Frustrating spins 1/2 on a triangle of triangles

All 9 sites have spin s = 1/2. H = Σ J Sᵢ·Sⱼ over 12 bonds:
J = 2 on 1–9, 2–3, 3–4, 4–6, 6–7, 8–9
J = 1 on 1–3, 5–6, 7–9
J = x on 1–2, 4–5, 7–8
As x rises from 0, bound the first point x* at which the ground state's total spin changes.

Bounds are rounded outwards (lower ones down, upper ones up), and the intercepts and slopes of the states' lines are rounded up. Percentages come from the printed bounds.

Write H = A + xB. For x ≤ 0, Lieb–Mattis applies to the sublattices {1,2,4,5,7,8} and {3,6,9}, of spins 6×1/2 = 3 and 3×1/2 = 3/2, so S = 3/2. Let E be the lowest energy with S = 3/2, and F that of the other 4 sectors. Certified diagonalization (<0.1 s) gives, at x = 0:
S | multiplets | energy ≥ | slope ⟨B⟩ ≤
1/2 | 42 | −5.995 | 0.111
3/2 | 48 | −6.272 | 0.557
5/2 | 27 | −3.742 | 0.575
7/2 | 8 | −0.288 | 0.644
9/2 | 1 | 3.749 | 0.751

Split B into solvable pieces:
  S₁·S₂ ≥ −(1/2)×(1/2 + 1) = −0.75
  S₄·S₅ ≥ −(1/2)×(1/2 + 1) = −0.75
  S₇·S₈ ≥ −(1/2)×(1/2 + 1) = −0.75
So B ≥ −0.75 − 0.75 − 0.75 = −2.25. By Weyl, F ≥ −5.995 − 2.25x while E's state at x = 0 gives E ≤ −6.271 + 0.557x, so x* ≥ 0.276/2.807 ≥ 0.0983.

E and F are concave, so they lie above their chords and below their states' lines ⟨A⟩ + x⟨B⟩. The spin holds while one of E's lines is under F's chords, and has changed once one of F's lines is under E's chords. A coarse scan first finds the spin changed at x = 1, so start there.
x = 1: E ≥ −5.797 with line −6.143 + 0.347x, and F ≥ −6.306 (S = 1/2) with line −5.503 − 0.801x.
  −6.271 + 0.557x minus F's chord is −0.276 at 0 and 0.592 at 1, so x* ≥ 1×0.276/0.868 ≥ 0.31.
  −5.503 − 0.801x minus E's chord is 0.769 at 0 and −0.507 at 1, so x* ≤ 1×0.769/1.276 ≤ 0.61.
x = 0.5: E ≥ −6.01 with line −6.252 + 0.486x, and F ≥ −5.988 (S = 1/2) with line −5.943 − 0.088x.
  [0, 0.5] is safe: at worst, at 0.5, −6.009 < −5.988.
  −6.252 + 0.486x minus F's chord is −0.021 at 0.5 and 0.54 at 1, so x* ≥ 0.5 + 0.5×0.021/0.561 ≥ 0.518.
  −5.943 − 0.088x minus E's chord is 0.023 at 0.5 and −0.234 at 1, so x* ≤ 0.5 + 0.5×0.023/0.257 ≤ 0.545.
x = 0.55: E ≥ −5.9852 with line −6.2469 + 0.476x, and F ≥ −5.9932 (S = 1/2) with line −5.8995 − 0.1702x.
  −6.2469 + 0.476x minus F's chord is −0.0209 at 0.5 and 0.0081 at 0.55, so x* ≥ 0.5 + 0.05×0.0209/0.029 ≥ 0.5360.
  −5.8995 − 0.1702x minus E's chord is 0.0254 at 0.5 and −0.00791 at 0.55, so x* ≤ 0.5 + 0.05×0.0254/0.03331 ≤ 0.5382.
x = 0.537: E ≥ −5.9914 with line −6.2483 + 0.4786x, and F ≥ −5.9913 (S = 1/2) with line −5.9258 − 0.1219x.
  −6.2483 + 0.4786x minus F's chord is −0.021 at 0.5 and 0.0000082 at 0.537, so x* ≥ 0.5 + 0.037×0.021/0.0210082 ≥ 0.5369.
  −5.9258 − 0.1219x minus E's chord is 0.0001397 at 0.537 and −0.007645 at 0.55, so x* ≤ 0.537 + 0.013×0.0001397/0.0077847 ≤ 0.5373.

So 0.5369 ≤ x* ≤ 0.5373. The width is 0.075% of the lower end, and Weyl's bound reached 18% of that end. To first order in x, S = 1/2 would cross at (−5.995 + 6.272)/(0.557 − 0.111) ≈ 0.621. Classical spins start to cant near 0.667. Further diagonalization finds a ground state with S = 1/2 at x = 0.539, 1, 1.5, 2, 3, 5 and 10.